Delsarte–Yudin bounds for 96 particles on the sphere S¹⁴ with the Yukawa repulsion exp(−3r)/r

N = 96 classical particles lie on the unit sphere in ℝ¹⁵, and r is the chord between two. The energy E sums exp(−3r)/r over all 4560 pairs, and E₀ is its minimum.

Bounds are rounded outwards (lower ones down, upper ones up). Gaps come from the printed bounds, and shares of the gap are rounded so that they add up.

Write exp(−3r)/r as f(t), with t = x·y = 1 − r²/2. The zonal polynomials of S¹⁴ are P₁ = t, P₂ = (15t² − 1)/14, P₃ = (17t³ − 3t)/14, P₄ = (323t⁴ − 102t² + 3)/224, … By the addition theorem, each structure factor S_k = 1 + (1/48) Σ_pairs P_k(t) is a sum of squares. For h = Σ c_k P_k,
E = 4608 c₀ − 48 h(1) + Σ_pairs (f − h) + 48 Σ_(k≥1) c_k S_k,
so E₀ ≥ 4608 c₀ − 48 h(1) if h ≤ f and c₁, c₂, … ≥ 0.

Where should h touch f? The uniform moments are ⟨t^j⟩ = 0, 1/15, 0, 1/85, … If S₁ to S_m vanished, a particle's 95 partners would have Σ t^j = 96⟨t^j⟩ − 1 = −1, 27/5, −1, 11/85, … up to j = m. Rule m, the Gauss or Radau quadrature for these sums, puts w partners at each root t of a polynomial. As f's derivatives are nonnegative, its Hermite interpolant there is an h ≤ f. Each has c_k ≥ 0, and proves E₀ ≥ 48 Σ w f. The last column is the rule's own 1 + Σ w P_(m+1)(t), which no real configuration can make negative. All entries are calculated from the unrounded t and w.
m | polynomial | t (w) | f(t) | lower bound | S_(m+1)
1 | 95t + 1 | −0.011 (95) | 0.009885 | 45.07 | −5.8
2 | (t + 1)(235t − 11) | −1 (5.2), 0.047 (89.8) | 0.001239, 0.01151 | 49.90 | −5.1
3 | 200t² + 35t − 11 | −0.338 (32.89), 0.163 (62.11) | 0.004520, 0.01593 | 54.620 | 0.49
At m = 4 the rule needs w = −0.65 at t = −1. Rule 3 has S₅ = 1.5, S₆ = 1.2, S₇ = 0.78, S₈ = 0.94, S₉ = 1.1, and nothing negative up to k = 16, so by duality those degrees add nothing.

For an explicit h of degree 3, round the nodes to −0.35, −0.35, 0.15, 0.15 (doubled where h is tangent). Calculated unrounded and shown to 6 decimals, f's divided differences are
order 0: 0.0044, 0.0044, 0.015347, 0.015347
order 1: 0.009663, 0.021894, 0.044339
order 2: 0.024461, 0.044891
order 3: 0.04086
h = 0.0044 + 0.009663(t + 0.35) + 0.024461(t + 0.35)² + 0.04086(t + 0.35)²(t − 0.15)
= 0.010028 + 0.027501t + 0.046934t² + 0.04086t³
= 0.013157 + 0.034712 P₁ + 0.043805 P₂ + 0.033649 P₃.
Here f − h = (t + 0.35)²(t − 0.15)² f⁽⁴⁾(ξ)/24 ≥ 0, h(1) = 0.125323 and E₀ ≥ 54.61.

The best of 325 numerical descents has, numerically, 96 inequivalent sites, with t from −0.537 to 0.302. Its verified energy gives 54.620 ≤ E₀ ≤ 54.941. Random positions average 64.525, so the correlation energy (the amount that the upper bound saves) is 9.584. Relative to the correlation energy, the gap is 103% at degree 1, 53% at 2 and 3.3% at 3.

Of the remaining gap of 0.321, Σ (f − h) supplies 93.5% (all shares are uncertified, and from unrounded values). Here the trial's pairs are assigned to the relaxed optimum's nearest shell in t:
r | partners, relaxed | partners, trial | share of gap
1.294 | 62.1 | 62.31 | 57.8%
1.636 | 32.9 | 32.69 | 35.7%
The S_k supply 6.5%. Forbidding P_k at degree 3 adds the last column to the relative gap. A 0 means zero within the solvers' tolerance.
k | c_k | relaxed S_k | trial S_k | share of gap | loss
1 | 0.0351 | 0 | 6.8×10⁻⁷ | under 0.1% | 398%
2 | 0.0446 | 0 | 0.00071 | 0.5% | 100%
3 | 0.0356 | 0 | 0.011 | 6.0% | 49%

No slack term can exceed the gap, so a ground state has every r ≥ 0.51 (by interval bounds on the last f − h; the trial's least is 1.181) and S₁ ≤ 0.321/(48c₁) ≤ 0.20, or |Σx| ≤ 4.4.